A two-dimensional donor in a disc with a magnetic field and a flux line: Temple and Lehmann bounds

In effective atomic units, H = ½(−i∇ + A)² − 2/r acts in the 2D continuum region r < 4, with ψ = 0 at r = 4. The vector potential A_φ = 0.125r + 0.25/r describes a uniform field B = 0.25 and a line of 0.25 flux quanta at the centre. States go as e^(imφ). The wave function is regular at r = 0. Enclose E, the lowest level with m = −1. Levels are counted within that sector.

Bounds, including intermediate ones, are rounded outwards (lower ones down, upper ones up). Gaps and percentages come from the printed numbers.

If E < ρ ≤ E₂, the second level, then (H − E)(H − ρ) ≥ 0. That gives Temple's E ≥ ⟨H⟩ − variance/(ρ − ⟨H⟩) whenever ⟨H⟩ < ρ. Here ½(m/r + A_φ)² = (9/32)/r² − 0.09375 + 0.0078125r², so the kinetic energy has angular momentum 3/4. The terms −0.09375 + 0.0078125r² are at least −0.0939. Removing the wall at r = 4 lowers every level, to the Coulomb level n = 3/4 + 3/2 = 9/4, so E₂ ≥ −2²/(2·2.25²) − 0.0939 ≥ −0.4890. A share 0.96 of the kinetic energy holds −2/r above its level n = 5/4, −1.28/0.96. The other 0.04 sees the empty cavity, whose second level exceeds 1.383, so E₂ ≥ 0.04·1.383 − 1.28/0.96 − 0.0939 ≥ −1.372. The tangent 2/r ≤ (9/32)/r² + 32/9 turns the empty cavity's Bessel order 3/4 into 0. That function's second positive zero exceeds 5.52, so E₂ ≥ 5.52²/32 − 32/9 − 0.0939 ≥ −2.698. Rounding down, take ρ = −0.5.

Put r = 4x and write the radial function as r^(3/4) f(x). On 0 < x < 1,
  Hf = [−2x f″ − 5f′ − (32 + 6x − 8x³)f]/(64x).
The measure is x^(5/2) dx, and f needs f(1) = 0. The first four basis functions are
  f₁ = 1 − x,  Hf₁ = −(27/64)/x + 13/32 + (3/32)x + (1/8)x² − (1/8)x³
  f₂ = x − x²,  Hf₂ = −(5/64)/x − 9/32 + (13/32)x + (3/32)x² + (1/8)x³ − (1/8)x⁴
  f₃ = x² − x³,  Hf₃ = −7/32 − (5/64)x + (13/32)x² + (3/32)x³ + (1/8)x⁴ − (1/8)x⁵
  f₄ = x³ − x⁴,  Hf₄ = −(27/64)x + (3/16)x² + (13/32)x³ + (3/32)x⁴ + (1/8)x⁵ − (1/8)x⁶
i, j | ⟨fᵢ, fⱼ⟩ | ⟨fᵢ, Hfⱼ⟩ | ⟨Hfᵢ, Hfⱼ⟩
1, 1 | 16/693 | −12757/720720 | ≈0.0237335491
1, 2 | 16/1287 | −87553/12252240 | ≈0.00989621662
2, 2 | 16/2145 | −55541/21162960 | ≈0.00530661248
1, 3 | 16/2145 | −37091/11085360 | ≈0.00548282515
2, 3 | 16/3315 | −43063/46558512 | ≈0.00407952824
3, 3 | 16/4845 | 53597/1784742960 | ≈0.00405333069
1, 4 | 16/3315 | −26413/15519504 | ≈0.00385669144
2, 4 | 16/4845 | −9293/45762640 | ≈0.00376078375
3, 4 | 16/6783 | 343783/811246800 | ≈0.00430710905
4, 4 | 16/9177 | 383167/561632400 | ≈0.00490039020

Alone, f₁ has ⟨H⟩ = −12757/16640 ≈ −0.767 and variance 0.4402. Subtracting 0.4402/0.267 ≈ 1.65 gives E ≥ −2.42.
The 2×2 secular equation ε² + 0.846301ε − 0.260990 ≈ 0 has roots −1.0865 and 0.24021 (rounded up), so E ≤ −1.0865. Lehmann's vector, which maximizes the Temple bound, is near
  f = 3f₁ − 2f₂ = 3 − 5x + 2x²,
  Hf = −(71/64)/x + 57/32 − (17/32)x + (3/16)x² − (5/8)x³ + (1/4)x⁴,
with ⟨H⟩ ≈ −0.9503 and variance 0.4093. Subtracting 0.4093/0.4503 ≈ 0.9089 gives E ≥ −1.860.
The 3×3 secular equation ε³ − 0.629563ε² − 2.63428ε − 0.254276 ≈ 0 has roots −1.2771, −0.099251 and 2.0060 (rounded up), so E ≤ −1.2771. Lehmann's vector is near
  f = 4f₁ − 7f₂ + 4f₃ = 4 − 11x + 11x² − 4x³,
  Hf = −(73/64)/x + 87/32 − (89/32)x + (47/32)x² − x³ + (11/8)x⁴ − ½x⁵,
with ⟨H⟩ ≈ −1.108 and variance 0.3974. Subtracting 0.3974/0.608 ≈ 0.654 gives E ≥ −1.762.
The 4×4 secular equation ε⁴ − 4.76298ε³ − 2.65465ε² + 8.40732ε + 1.24807 ≈ 0 has roots −1.3450, −0.14366, 1.3060 and 4.9458 (rounded up), so E ≤ −1.3450. Lehmann's vector is near
  f = 2f₁ − 7f₂ + 9f₃ − 4f₄ = 2 − 9x + 16x² − 13x³ + 4x⁴,
  Hf = −(19/64)/x + 13/16 − (107/64)x + (5/2)x² − (61/32)x³ + (13/8)x⁴ − (13/8)x⁵ + ½x⁶,
with ⟨H⟩ ≈ −1.332 and variance 0.2055. Subtracting 0.2055/0.832 ≈ 0.247 gives E ≥ −1.579.

More polynomials close the gap, which is given relative to Δ = E₂ − E ≈ 1.21:
functions | Ritz upper | Temple with Ritz's vector | Lehmann lower | gap/Δ | seconds
1 | −0.7 | −2.5 | −2.5 | 1.5 | 0.001
2 | −1.08 | −2.23 | −1.85 | 0.64 | 0.002
3 | −1.27 | −1.99 | −1.74 | 0.39 | 0.003
4 | −1.34 | −1.61 | −1.56 | 0.18 | 0.004
6 | −1.3602 | −1.3661 | −1.3639 | 0.0031 | 0.007
8 | −1.360343 | −1.360371 | −1.360357 | 1.2e-5 | 0.01
11 | −1.36034383222 | −1.36034383347 | −1.36034383268 | 3.8e-10 | 0.02

The lower bound that each floor gives, with four functions (the last is min Hψ/ψ for a polynomial with one node):
floor | ρ | Lehmann
free atom | −0.489 | −1.555
shared kinetic energy | −1.372 | no bound
inverse-square tangent | −2.698 | no bound
local energy | −0.15 | −1.388
At ρ = −0.5, raising the lower bound from −1.56 to −1.36034383268 closes 91% of the 4-function gap.

The sector's lowest level of H + g/r is concave in g, with slope ⟨1/r⟩. Local-energy bounds put it above −1.2336 at g = 0.1, above −1.4932 at g = −0.1 and below −1.3603 at g = 0. The two chords give 1.267 ≤ ⟨1/r⟩ ≤ 1.329.